A static Holstein distortion of the t–J model on the dimerized chain at n = 3/4

Spin-½ electrons move on an infinite one-dimensional lattice with sites A, B, C and D in each cell, and the operators c are projected so that no site is doubly occupied. Each cell's bonds, with the far end's cell offset in brackets, are of two types:
  α (strong): A–B, C–D, with t = 1, J = 1
  β (weak): B–C, D–A(1), with t = 0.3, J = 0.09
Each site has two bonds.

  H = Σ_bonds [−t T_ij + J(S_i·S_j − (1/4) n_i n_j)],

with T_ij = Σ_σ (c†_iσ c_jσ + h.c.), n_i = n_i↑ + n_i↓ and S_i the spin at i. There are n = 3/4 electrons per site, or 3 per cell, and e is the ground-state energy per site. A static distortion adds u n_i to H on A and B, and subtracts it on C and D, at an elastic cost Ku² per site, with |u| ≤ 4. For which K does the minimum of Φ = e(u) + Ku² provably lie at u ≠ 0, and where?

Bounds on e, Φ and |u| are rounded outwards (lower ones down, upper ones up), and the limits on K down. Gaps come from the printed numbers.

Lower bounds come from Anderson's argument. In a symmetry-averaged state equivalent terms have equal means, so one cell of H − μ Σ n_i has the same mean as any cluster operator h with the same total coefficient for each type of term. That mean is at least the lowest level of h over all particle numbers. All sites are equivalent. At u ≠ 0 only the symmetries that keep the distortion count, so some types split. The coefficients are optimized on the sites A0 B0 C0 D0 A1, and then on A0 B0 C0 D0 A1 B1 C1 D1 A2 B2, there with T_ij and S_i·S_j allowed on further pairs, in 8 s a point. Sites are named by position, so B1 is site B of cell 1. Upper bounds are from matrix-product states of bond dimension up to 56. The gap between the two is given relative to the energy 0.4679 that the undistorted trial state gains over uncorrelated sites, filled at random. At u = 0 these have energy −0.0766.

At u = 0, with sites numbered from 1 as listed, the coefficients on five sites, at μ = 0.06, round to
  h = −0.76 T_12 − 1.24 T_34 − 0.48 T_23 − 0.12 T_45 + 0.99 S_1·S_2 + 1.01 S_3·S_4 + 0.25 S_2·S_3 − 0.07 S_4·S_5 + 0.1 n_1 n_2 − 0.6 n_3 n_4 − 0.195 n_2 n_3 + 0.15 n_4 n_5 − 0.06 n_1 − 0.13 n_2 + 0.14 n_3 − 0.02 n_4 − 0.17 n_5.
With 0, 1, 2, … electrons the lowest levels are about 0.00, −1.34, −2.25, −2.398, −2.397, −2.29. The proved minimum gives e ≥ [−2.3983 + 0.06 × 3]/4 ≥ −0.5546. A separate certificate, not shown, has less rounded coefficients, and its own minimum over all particle numbers gives −0.5544.

At u = 2, the coefficients on five sites, at μ = 1.969, round to
  h = −T_12 − T_34 − 0.327 T_23 − 0.273 T_45 + S_1·S_2 + S_3·S_4 + 0.138 S_2·S_3 + 0.042 S_4·S_5 − 0.25 n_1 n_2 − 0.25 n_3 n_4 − 0.037 n_2 n_3 − 0.008 n_4 n_5 + 0.023 n_1 + 0.046 n_2 − 0.007 n_5 − 4.057 n_3 − 3.881 n_4.
The levels are about 0.00, −4.99, −8.98, −9.949, −9.949, −9.923. The proved minimum gives e ≥ [−9.9494 + 1.969 × 3]/4 = −1.0106.

The table's other lower bounds, including all those on 10 sites, come from separate certificates that are not shown. Unless stated otherwise, what follows uses the better lower bound in each row.
u | lower bound, 5 sites | lower bound, 10 sites | upper bound | gap
0 | −0.5544 | −0.5468 | −0.5445 | 0.49%
0.25 | −0.5879 | −0.5835 | – | –
0.5 | −0.6435 | −0.6413 | −0.6411 | 0.043%
1 | −0.7637 | −0.7628 | −0.7626 | 0.043%
1.5 | −0.8867 | −0.8862 | −0.8860 | 0.043%
2 | −1.0106 | −1.0102 | −1.0100 | 0.043%
2.5 | −1.1348 | −1.1345 | −1.1344 | 0.021%
3 | −1.2593 | −1.2590 | −1.2589 | 0.021%
4 | −1.5086 | −1.5085 | – | –

The lattice distorts if some trial state has Φ below the lower bound at u = 0:
  u = 0.5: (−0.5468 + 0.6411)/0.5² proves it for K < 0.377
  u = 1: (−0.5468 + 0.7626)/1² proves it for K < 0.215
  u = 1.5: (−0.5468 + 0.8860)/1.5² proves it for K < 0.150
  u = 2: (−0.5468 + 1.0100)/2² proves it for K < 0.115
  u = 2.5: (−0.5468 + 1.1344)/2.5² proves it for K < 0.094
  u = 3: (−0.5468 + 1.2589)/3² proves it for K < 0.079
So u ≠ 0 for every K < 0.377. The bound from five sites would reach K < 0.346. If the trial energy at u = 0 were exact, the limit would be 0.386.

A symmetry reverses u, and e is concave in u since H is linear in it. So between grid points e lies above the chords of the lower bounds. At K = 0.3 the best trial state has Φ ≤ −0.6411 + 0.3 × 0.5² ≤ −0.5661.
range of u | slope of the chord | Φ is at least | verdict
0 to 0.25 | −0.1468 | −0.5648 | excluded
0.25 to 0.5 | −0.2312 | −0.5703 | possible
0.5 to 1 | −0.243 | −0.5663 | possible
1 to 1.5 | −0.2468 | −0.4628 | excluded
1.5 to 2 | −0.248 | −0.2112 | excluded
2 to 2.5 | −0.2486 | 0.1898 | excluded
2.5 to 3 | −0.249 | 0.7405 | excluded
3 to 4 | −0.2495 | 1.4410 | excluded
Solving for the crossings, and rounding outwards, leaves 0.26 ≤ |u| ≤ 0.51.

At K = 0.21, u = 0.5 gives Φ ≤ −0.5886, which leaves 0.49 ≤ |u| ≤ 0.67. At K = 0.6, u = 0 gives Φ ≤ −0.5445, which leaves |u| ≤ 0.27. At K = 2, u = 0 gives Φ ≤ −0.5445, which leaves |u| ≤ 0.09.